Energy bounds for the spin-½ transverse-field Ising chain with correlated random bonds

An infinite chain has spins Sₙ of length ½ (ħ = 1). A bond of type A adds −SˣₙSˣₙ₊₁ to H, and one of type B adds −0.25 SˣₙSˣₙ₊₁. Each site adds −0.25 Sᶻₙ. The letters form a Markov chain: A follows A with probability 1/2, and follows B with probability 1. Bound the ground-state energy per site, e.

Bounds are rounded outwards (lower ones down, upper ones up). Gaps and percentages come from the printed numbers.

A and B have frequencies 2/3 and 1/3. Share each term equally among the windows of three spins that hold it. H is the sum of the windows' operators, so e is at least the mean of their lowest levels.

bonds | frequency | operator | lowest level
AA | 1/3 | −0.5 Sˣ₁Sˣ₂ − 0.5 Sˣ₂Sˣ₃ − (1/12) Sᶻ₁ − (1/12) Sᶻ₂ − (1/12) Sᶻ₃ | −0.2715
AB | 1/3 | −0.5 Sˣ₁Sˣ₂ − 0.125 Sˣ₂Sˣ₃ − (1/12) Sᶻ₁ − (1/12) Sᶻ₂ − (1/12) Sᶻ₃ | −0.1998
BA | 1/3 | −0.125 Sˣ₁Sˣ₂ − 0.5 Sˣ₂Sˣ₃ − (1/12) Sᶻ₁ − (1/12) Sᶻ₂ − (1/12) Sᶻ₃ | −0.1998

So e ≥ −0.2237.

On four spins equal shares give −0.2201. Shares may depend on the word, if they still add up along the chain. These optimized and rounded ones do better:

bonds | frequency | operator | lowest level
AAA | 1/6 | −0.28 Sˣ₁Sˣ₂ − 0.44 Sˣ₂Sˣ₃ − 0.28 Sˣ₃Sˣ₄ − 0.04 Sᶻ₁ − 0.08 Sᶻ₂ − 0.08 Sᶻ₃ − 0.05 Sᶻ₄ | −0.2678
AAB | 1/6 | −0.28 Sˣ₁Sˣ₂ − 0.72 Sˣ₂Sˣ₃ − 0.13 Sˣ₃Sˣ₄ − 0.04 Sᶻ₁ − 0.12 Sᶻ₂ − 0.18 Sᶻ₃ − 0.01 Sᶻ₄ | −0.3147
ABA | 1/3 | −0.01 Sᶻ₄ | −0.005
BAA | 1/6 | −0.12 Sˣ₁Sˣ₂ − 0.72 Sˣ₂Sˣ₃ − 0.28 Sˣ₃Sˣ₄ − 0.02 Sᶻ₁ − 0.2 Sᶻ₂ − 0.12 Sᶻ₃ − 0.05 Sᶻ₄ | −0.3223
BAB | 1/6 | −0.12 Sˣ₁Sˣ₂ − Sˣ₂Sˣ₃ − 0.13 Sˣ₃Sˣ₄ − 0.02 Sᶻ₁ − 0.24 Sᶻ₂ − 0.22 Sᶻ₃ − 0.01 Sᶻ₄ | −0.3741

So e ≥ −0.2149.

From above, cut the chain into blocks in symmetrized ground states, so that cut bonds average to zero. For example, open blocks have ground energies −0.354 for A, −0.258 for B, −0.857 for AAA, −0.737 for AAB, −0.721 for ABA and −0.623 for BAB. Cuts chosen from left to right, each after seeing the bonds of the longest allowed block and the next bond, give e ≤ −0.171 for blocks of up to 2 spins, −0.196 for 4, −0.2029 for 6, −0.2054 for 8 and −0.2066 for 10.

In the optimized lower bounds below, each window may pass to the next any operator on their common spins, which can beat the shares printed above. A gap is the distance to −0.2066, as a fraction of |e| ≈ 0.2066.

spins | words | equal shares | gap | optimized | gap | time
3 | 3 | −0.2237 | 8.3% | −0.217 | 5.0% | 0.1 s
4 | 5 | −0.2201 | 6.5% | −0.2137 | 3.4% | 0.2 s
5 | 8 | −0.218 | 5.5% | −0.2124 | 2.8% | 0.5 s
6 | 13 | −0.217 | 5.0% | −0.2118 | 2.5% | 4 s

Hence −0.2118 ≤ e ≤ −0.2066. The lower bound comes from the optimized windows of six spins in this table, by a separate certificate that is not printed. As an uncertified estimate, a matrix-product state on a typical sample of 1500 bonds has −0.211 per site, which suggests that roughly 85% of this gap is the upper bound's.